The mixture A₄B₂ in a one-dimensional trap, with Gaussian forces

Four bosons A of mass 1 and two bosons B of mass 2 move in ℝ, each with p²/2m + ½mx² (ħ = ω = 1). A pair at distance r has V = 2 exp(−r²) for AA, V = −4 exp(−r²) for AB and V = 0 for BB. E is the ground-state energy.

Bounds, including those on the pairs' levels, are rounded outwards (lower ones down, upper ones up). The gap and percentages come from the printed numbers.

The total mass is 4 + 4 = 8. Post's identity makes H − 1/2 a sum of pair terms ½wp² + ½kr² + V, with k = mm′/8 and w = (m + m′)²/(8mm′). Bazley's projection certifies their levels.
pair | number | k | w | √(wk) | first order | level ≥
AA | 6 | 1/8 | 1/2 | 0.2500 | 0.1250 + 1.1547 | 0.5769
AB | 8 | 1/4 | 9/16 | 0.3750 | 0.1875 − 2.5298 | −3.0250
BB | 1 | 1/2 | 1/2 | 0.5000 | 0.2500 + 0 | 0.2500
So E ≥ 0.5 + 6 × 0.5769 − 8 × 3.0250 + 0.2500 = −19.9886.

The internal kinetic energy of A₄ and B₂ can be reshared, since any normalized mix of pᵢ − P/N, pⱼ − P′/N′ and two species' relative momentum is conjugate to r, with P and P′ their total momenta. A share s from N bosons of total mass M gives like pairs w = 4s/M, and n unlike pairs √w = Σ√(s(N − 1)²/Mn) + √((M + M′)²/8MM′n). A gives 0.213 (was 1/2) to AA and 0.787 (was 1/2) to AB; B gives 0.952 (was 1/2) to AB and 0.048 (was 1/2) to BB (0.29 s to optimize).
pair | w, rounded down | √(wk) | first order | level ≥
AA | 0.213 × 1 ≥ 0.21300 | 0.1632 | 0.0816 + 1.3172 | 0.4802
AB | [√(0.787 × 9/32) + √(0.952 × 1/32) + √(1/16)]² ≥ 0.79736 | 0.44648 | 0.2232 − 2.3965 | −2.8620
BB | 0.048 × 1 ≥ 0.048000 | 0.1549 | 0.0775 + 0 | 0.0774
Now E ≥ 0.5 + 6 × 0.4802 − 8 × 2.8620 + 0.0774 = −19.4374.

From above take exp(−½Σar²), with a = −0.044 for AA, 1 for AB and 0.93 for BB. A pair has ⟨r²⟩ = (1/2)R and ⟨exp(−r²)⟩ = (1 + R)^(−1/2), where R is its resistance in a network of conductances a. Modes within A have stiffness −4 × 0.044 + 2 × 1 = 1.824 and within B have stiffness 4 × 1 + 2 × 0.93 = 5.86. Energies are rounded up.
pair | R | (1/4)a(1/m + 1/m′) | (1/4)kR | ⟨V⟩ | all such pairs
AA | 2/1.824 ≈ 1.0965 | −0.0220 | 0.0343 | 1.3813 | 8.3616
AB | (3/4)/1.824 + (1/2)/5.86 + 1/8.000 ≈ 0.6215 | 0.3750 | 0.0389 | −3.1412 | −21.8184
BB | 2/5.86 ≈ 0.3413 | 0.2325 | 0.0427 | 0 | 0.2752
With the centre of mass, E ≤ −12.6816.

So −19.4374 ≤ E ≤ −12.6816. The gap 6.7558 is 20% of the trial state's Σ|⟨V⟩| = 33.4, and resharing closed 8% of Post's. Gaussians of the unrounded widths overshoot the reshared levels by totals of 5.9038 for AA, 0.6435 for AB and 0.0004 for BB, leaving 0.2081 for the trial state's extra kinetic energy and rounding. Attraction wins, as E is below the free 3. Without the trap this state has internal energy −13.741 or less, so some of the atoms bind by themselves.

Changing only AB gives:
V for AB | A's share to AB | Post | reshared | upper
4 exp(−r²) | 0.53 | 12.342 | 12.403 | 21.139
−2 exp(−r²) | 0.64 | −6.383 | −6.207 | −0.850
−8 exp(−r²) | 0.886 | −48.529 | −47.243 | −39.397